Density-matrix conditions for a star with 5 arms in the Hubbard model

The six sites have one orbital each, and the five bonds are 1–2, 1–3, 1–4, 1–5 and 1–6. The Hamiltonian is H = −t Σ hᵢⱼ + U Σ nᵢ↑nᵢ↓, where hᵢⱼ = Σσ (c†ᵢσ cⱼσ + h.c.) hops along a bond. Here t = 1 and U = 4, so energies are in units of t.

We bound E₀, the lowest energy of this finite lattice model with four electrons and any spin, by minimizing ⟨H⟩ under conditions that every two-electron density matrix obeys. The dual solutions are verified in interval arithmetic.

Bounds are rounded outwards (lower ones down, upper ones up). Gaps, gains and their percentages come from the printed numbers, and those marked ≤ are rounded up.

The one-electron levels are ±2.236 and 0 (four times), so four free electrons leave an open shell, with two in the four orbitals at 0. The best determinant found, which breaks spin symmetry with |n↑ − n↓| up to 0.71, gives E₀ ≤ −3.0512 and a numerical eigenvector of spin 0 over 225 determinants gives E₀ ≤ −3.3729, a correlation energy of 0.3217.

Averaged over spin rotations and the 120 permutations of the sites that preserve H, the one- and two-electron density matrices have 26 distinct entries, which fix ⟨H⟩ and are tied by ⟨Σnᵢ⟩ = 4 and ⟨c†c(Σnᵢ − 4)⟩ = 0. Condition D asks for ⟨A†A⟩ ≥ 0 for every combination A of products cc, which gives blocks of 21 singlet and 15 triplet pairs. Alone, it lets all 6 electron pairs take the ground state of two electrons with the one-body terms divided by 3. That energy is at least −1.0831 for a singlet and −0.7454 for a triplet, so E₀ ≥ 6×(−1.0831) = −6.4986. This puts 3.65 electrons in one orbital.

Q does the same for c†c†, and G for c†c less a constant, with 36 charge and 36 spin operators. T1 and T2 ask for ⟨A†A + AA†⟩ ≥ 0 with A made of ccc or of c†cc, in which three-electron terms cancel; T2 has 216 spin-½ and 90 spin-3/2 operators. Symmetry splits the blocks further.

conditions | largest block | seconds | E₀ ≥ | gap/correlation energy
DQ | 9 | 0.03 | −3.867 | 154%
DG | 12 | 0.04 | −3.518 | 45%
DQG | 12 | 0.05 | −3.5179 | 45%
DQG + T1 | 19 | 0.1 | −3.5178 | 45%
DQG + T2 terms within a bond | 15 | 0.09 | −3.5179 | 45%
DQG + T2 terms on any two sites | 30 | 0.09 | −3.5159 | 44%
DQG + T1 + T2 | 60 | 0.3 | −3.4886 | 36%

The optima found violate the missing conditions by these lowest eigenvalues, for A with a unit vector of coefficients over distinct products of spin orbitals.

optimum | Q (singlet, triplet) | G (charge, spin) | T1 (spin ½, 3/2) | T2 (spin ½, 3/2)
D | −0.90, −0.90 | −0.45, −3.6 | −0.93, −0.92 | −3.6, −3.6
DQ | imposed | −0.058, −0.11 | −0.028, −0.028 | −0.12, −0.16
DG | ≥ 0, ≥ 0 | imposed | −0.0031, ≥ 0 | −0.011, −0.018
DQG | imposed | imposed | −0.0031, ≥ 0 | −0.011, −0.018
DQG + T1 | imposed | imposed | imposed | −0.011, −0.021

A most violated T2 operator at the DQG optimum has 0%, 27% and 73% of its weight on one, two and three sites. Of the 0.0293 that T1 and T2 gain together, T1 alone brings 0.3% and T2 within bonds 0%. Taking one block out of DQG lowers its unrounded bound by 1.438 for D's singlets, 0.226 for G's spin block, 0.075 for G's charge block and 0.007 for D's triplets, and by under 0.001 for Q's singlets or Q's triplets. Some of the uncertified optimal moments compare with the symmetry-averaged trial state's as follows.

moment | DQ | DQG | all five | trial state
⟨n₁⟩ | 0.789 | 0.752 | 0.749 | 0.760
⟨n₂⟩ | 0.642 | 0.650 | 0.650 | 0.648
⟨n₁↑n₁↓⟩ | 0.052 | 0.085 | 0.090 | 0.094
⟨n₂↑n₂↓⟩ | 0.002 | 0.005 | 0.005 | 0.009
⟨h₁₂⟩ | 0.821 | 0.791 | 0.791 | 0.786
⟨S₁·S₂⟩ | −0.142 | −0.092 | −0.086 | −0.086
natural occupation 1 | 1.938 | 1.846 | 1.839 | 1.812
natural occupation 2 | 0.502 | 0.529 | 0.532 | 0.541
natural occupation 3 | 0.502 | 0.529 | 0.532 | 0.541
natural occupation 4 | 0.502 | 0.529 | 0.532 | 0.541

As the electron number N varies, the first three rungs give these lower bounds.

N | best determinant | trial spin | E₀ ≤ | DQ | DG | DQG | last gap/correlation energy
2 | −3.45676 | 0 | −3.71154 | −3.71155 | −3.71155 | −3.71155 | ≤0.01%
3 | −3.226 | 1/2 | −3.529 | −3.848 | −3.605 | −3.605 | 25%
4 | −3.0512 | 0 | −3.3729 | −3.867 | −3.518 | −3.5179 | 45%
5 | −2.899 | 1/2 | −3.152 | −3.650 | −3.357 | −3.344 | 76%
6 | −2.178 | 2 | −2.354 | −2.770 | −2.523 | −2.489 | 77%